The terms of spin 0 of f⁴ with Coulomb repulsion: a test of Hund's first rule by pair counting

Four electrons occupy the 14 states of one l = 3 shell, as in Pm³⁺, without spin–orbit coupling. They interact with the Slater–Condon parameters F₂ = 340, F₄ = 49 and F₆ = 5 cm⁻¹ (F₂ = F²/225, F₄ = F⁴/1089, F₆ = F⁶/7361.64, and F⁰ is dropped). Bound E, the lowest of the 20 terms of spin 0, and compare it with the term that Hund's rules pick.

Bounds are rounded outwards (lower ones down, upper ones up). Gaps and percentages come from the printed numbers.

H = Σ V_λ n_λ, where n_λ counts the pairs of orbital angular momentum λ, and the V_λ for λ = 0, 1, … are
¹S: 60 F₂ + 198 F₄ + 1716 F₆ = 38682
³P: 45 F₂ + 33 F₄ − 1287 F₆ = 10482
¹D: 19 F₂ − 99 F₄ + 715 F₆ = 5184
³F: −10 F₂ − 33 F₄ − 286 F₆ = −6447
¹G: −30 F₂ + 97 F₄ + 78 F₆ = −5057
³H: −25 F₂ − 51 F₄ − 13 F₆ = −11064
¹I: 25 F₂ + 9 F₄ + F₆ = 8946
Hund's term ⁵I occurs once and contains the determinant with m = 3, 2, 1, 0 up. That has n₁ = 3/7, n₃ = 5/3 and n₅ = 82/21, so E(⁵I) = −49455. Likewise m = 3, 2 up and m = 3, 2 down is a ¹N state with n₄ = 5/11, n₅ = 3 and n₆ = 28/11, so E ≤ −12719.

Minimizing ⟨H⟩ over mean n_λ ≥ 0, under conditions that every state obeys, bounds E from below. Of the 6 pairs, spin 0 makes Y = n₁ + n₃ + n₅ = S(S + 1)/2 + 3·4·2/8 = 3 triplets. So E ≥ −48363, at n₄ = 3 and n₅ = 3. The squares of the charge and spin multipoles of rank k ≤ 6 can't be negative: G_k = 4 + 2 Σ R_k n_λ ≥ 0 and G′_k = 12 + 2 (Σ_(λ odd) − 3 Σ_(λ even)) R_k n_λ ≥ 0, with the 6j symbol R_k = 7(−1)^λ{3 3 λ; 3 3 k}. With v particles unpaired (the seniority), the quasi-spin Casimir gives n₀ = (4 − v)(12 − v)/28. The levels divide into 1 with v = 0, 3 with v = 2 and 16 with v = 4, so n₀ ≤ 12/7.

Each step imposes the violated condition that raises the bound most.
1. G₂ = 4 + (60 n₀ + 45 n₁ + 19 n₂ − 10 n₃ − 30 n₄ − 25 n₅ + 25 n₆)/30 is −1.5 there. Imposing G₂ ≥ 0 gives E ≥ −38958, at n₂ = 45/49, n₄ = 102/49 and n₅ = 3.
Now all 13 hold. The linear program's multipliers give a certificate, in which no term after the first is negative in this sector. Using Σ n_λ = 6,
H = −38958 + 24929 n₀ + 6916 n₁ + 1482 n₃ + 2508 n₆ + 6270 G₂ − 7052 (Y − 3) ≥ −38958.

The best S = 0 vector in 47 determinants, with n_λ ≈ 0, 0, 0.37, 0.15, 1.45, 2.85, 1.18, gives E ≤ −27349. Its excess of 11609 over −38958 comes from the certificate's terms (multiplier times value in the unrounded state), led by 6270·1.34 for G₂ (72%) and 2508·1.18 for n₆ (25%). The linear program (<1 ms) leaves a gap of 53% of 22106, that vector's distance to ⁵I. For O cubic in the fermion operators, O†O + OO† ≥ 0 has no three-body part. These T1 and T2 conditions (90 ms) raise the bound to −33340 (gap 27%).
So 16115 ≤ E − E(⁵I) ≤ 22106 cm⁻¹, with the lower bound from the run with T1 and T2, whose own certificate isn't printed. The terms of spin 0 obey Hund's first rule, as the sum rules already show.

Lower and upper bounds on the lowest term of each spin, measured from ⁵I:
S | how many | linear program | + T1, T2 | at most
2 | 5 | −7695 | −3058 | 0
1 | 22 | 3445 | 7892 | 13708
0 | 20 | 10497 | 16115 | 22106
The ground state has S = 2, and a change of spin costs at least 7892 cm⁻¹.